A donor with 61 nuclei, in a field

An electron spin 1/2 has H = 500 Sᶻ + Σ A S·I (model values, MHz) with 1 × ²⁰⁹Bi (I = 9/2, A = 30), 12 × ²⁹Si (I = 1/2, A = 24), 24 × ²⁹Si (I = 1/2, A = 10) and 24 × ²⁹Si (I = 1/2, A = 8). Bound the lowest energy E at M = Sᶻ + Σ Iᶻ = −21, 0 and 17.

Bounds are rounded outwards (lower ones down, upper ones up), and the pieces' minima and the coefficients in Hψ/ψ are rounded down. Gains and percentages come from the printed bounds.

A star of bonds has no sign problem, so by Perron–Frobenius each group's total spin K is maximal in the lowest state, K = (9/2, 6, 12, 12). Give each a piece A S·K + βSᶻ − μm, with m = Sᶻ + Kᶻ. These sum to H − μM if Σβ = 500 + 3μ, and then E ≥ μM + the sum of their minima. Their lower Breit–Rabi levels are −A/4 − μm − ½√(A²(K+½)² + 2Aβm + β²), or AK/2 ± β/2 − μm in the stretched states m = ±(K+½). With μ = 0, β = (210, 172, 66, 52) gives E ≥ −178.527 − 163.582 − 96.257 − 76.620 = −514.986 at every M.

Barta's bound is E ≥ min Hψ/ψ for any ψ > 0, with the off-diagonal elements made negative. View a group as 2K qubits with n up, and take ψ = Π zⁿ. To the diagonal energy, flip-flops add −Σ|A|z(2K − n)/2 with the electron up, and −Σ|A|n/(2z) with it down.

M = −21. The basis state Sᶻ = −1/2, Kᶻ = (9/2, −1, −12, −12) gives E ≤ −(500 + 30×9/2 − 24×1 − 10×12 − 8×12)/2 = −197.5. With μ = −8 the minima are:
  A = 30, β = 92, at m = 0: −7.5 − ½√(150² + 92²) ≥ −95.483
  A = 24, β = 121, at m = −3/2: −6 − 12 − ½√(156² − 8712 + 121²) ≥ −104.985
  A = 10, β = 145, at m = −19/2: −2.5 − 76 − ½√(125² − 27550 + 145²) ≥ −126.197
  A = 8, β = 118, at m = −21/2: −2 − 84 − ½√(100² − 19824 + 118²) ≥ −118.016
So E ≥ −95.483 − 104.985 − 126.197 − 118.016 + 168 = −276.681. With z = (1.6, 0.97, 0.26, 0.2), Hψ/ψ is at least:
  electron up, Σn = 13: −403.58 + 39n₁ + 23.64n₂ + 6.3n₃ + 4.8n₄, least at (0, 0, 0, 13): −341.18
  electron down, Σn = 14: −2.5 − 24.375n₁ − 24.372n₂ − 24.231n₃ − 24n₄, least at (9, 5, 0, 0): −343.735
So E ≥ −343.735 by Barta. Diagonalizing 1180 states certifies [−258.702, −258.701], with ⟨Kᶻ⟩ ≈ (0.42, −0.58, −9.82, −10.71).

M = 0. The basis state Sᶻ = −1/2, Kᶻ = (9/2, 6, 2, −12) gives E ≤ −(500 + 30×9/2 + 24×6 + 10×2 − 8×12)/2 = −351.5. With μ = −4.5 the minima are:
  A = 30, β = 58.5, at m = 3: −7.5 + 13.5 − ½√(150² + 10530 + 58.5²) ≥ −89.463
  A = 24, β = 81, at m = 9/2: −6 + 20.25 − ½√(156² + 17496 + 81²) ≥ −95.743
  A = 10, β = 185, at m = −5/2: −2.5 − 11.25 − ½√(125² − 9250 + 185²) ≥ −114.498
  A = 8, β = 162, at m = −11/2: −2 − 24.75 − ½√(100² − 14256 + 162²) ≥ −100.892
So E ≥ −89.463 − 95.743 − 114.498 − 100.892 = −400.596. With z = (1.9, 1.9, 1.9, 1.1), Hψ/ψ is at least:
  electron up, Σn = 34: −861.2 + 43.5n₁ + 34.8n₂ + 14.5n₃ + 8.4n₄, least at (0, 0, 10, 24): −514.6
  electron down, Σn = 35: −2.5 − 22.895n₁ − 18.316n₂ − 7.632n₃ − 7.637n₄, least at (9, 12, 0, 14): −535.265
So E ≥ −535.265 by Barta. Diagonalizing 5490 states certifies [−383.254, −383.253], with ⟨Kᶻ⟩ ≈ (3.21, 3.97, −1.20, −5.58).

M = 17. The basis state Sᶻ = −1/2, Kᶻ = (9/2, 6, 12, −5) gives E ≤ −(500 + 30×9/2 + 24×6 + 10×12 − 8×5)/2 = −429.5. With μ = −3.4 the minima are:
  A = 30, β = 64, at m = 4: −7.5 + 13.6 − ½√(150² + 15360 + 64²) ≥ −96.316
  A = 24, β = 57.8, at m = 11/2: −6 + 18.7 − ½√(156² + 15259.2 + 57.8²) ≥ −90.906
  A = 10, β = 176, at m = 11/2: −2.5 + 18.7 − ½√(125² + 19360 + 176²) ≥ −112.215
  A = 8, β = 192, at m = 3/2: −2 + 5.1 − ½√(100² + 4608 + 192²) ≥ −110.338
So E ≥ −96.316 − 90.906 − 112.215 − 110.338 − 57.8 = −467.575. With z = (2.8, 3.7, 10, 13), Hψ/ψ is at least:
  electron up, Σn = 51: −3356.3 + 57n₁ + 56.4n₂ + 55n₃ + 56n₄, least at (0, 3, 24, 24): −523.1
  electron down, Σn = 52: −2.5 − 20.358n₁ − 15.244n₂ − 5.5n₃ − 4.308n₄, least at (9, 12, 24, 7): −530.806
So E ≥ −530.806 by Barta. Diagonalizing 2094 states certifies [−448.976, −448.975], with ⟨Kᶻ⟩ ≈ (3.97, 5.18, 6.42, 1.89).

Each bound's distance from the upper end of E's enclosure, relative to that end's gain below the basis state. The last two bounds optimize a log ψ that is quadratic in the n's:
M | gain | pieces | Barta | quadratic, lower | quadratic, upper
−21 | 61.201 | 29% | 139% | −259.50 (1.3%) | −258.696 (<0.01%)
0 | 31.753 | 55% | 479% | −392.63 (30%) | −383.204 (0.15%)
17 | 19.475 | 95.5% | 420% | −457.92 (46%) | −448.916 (0.30%)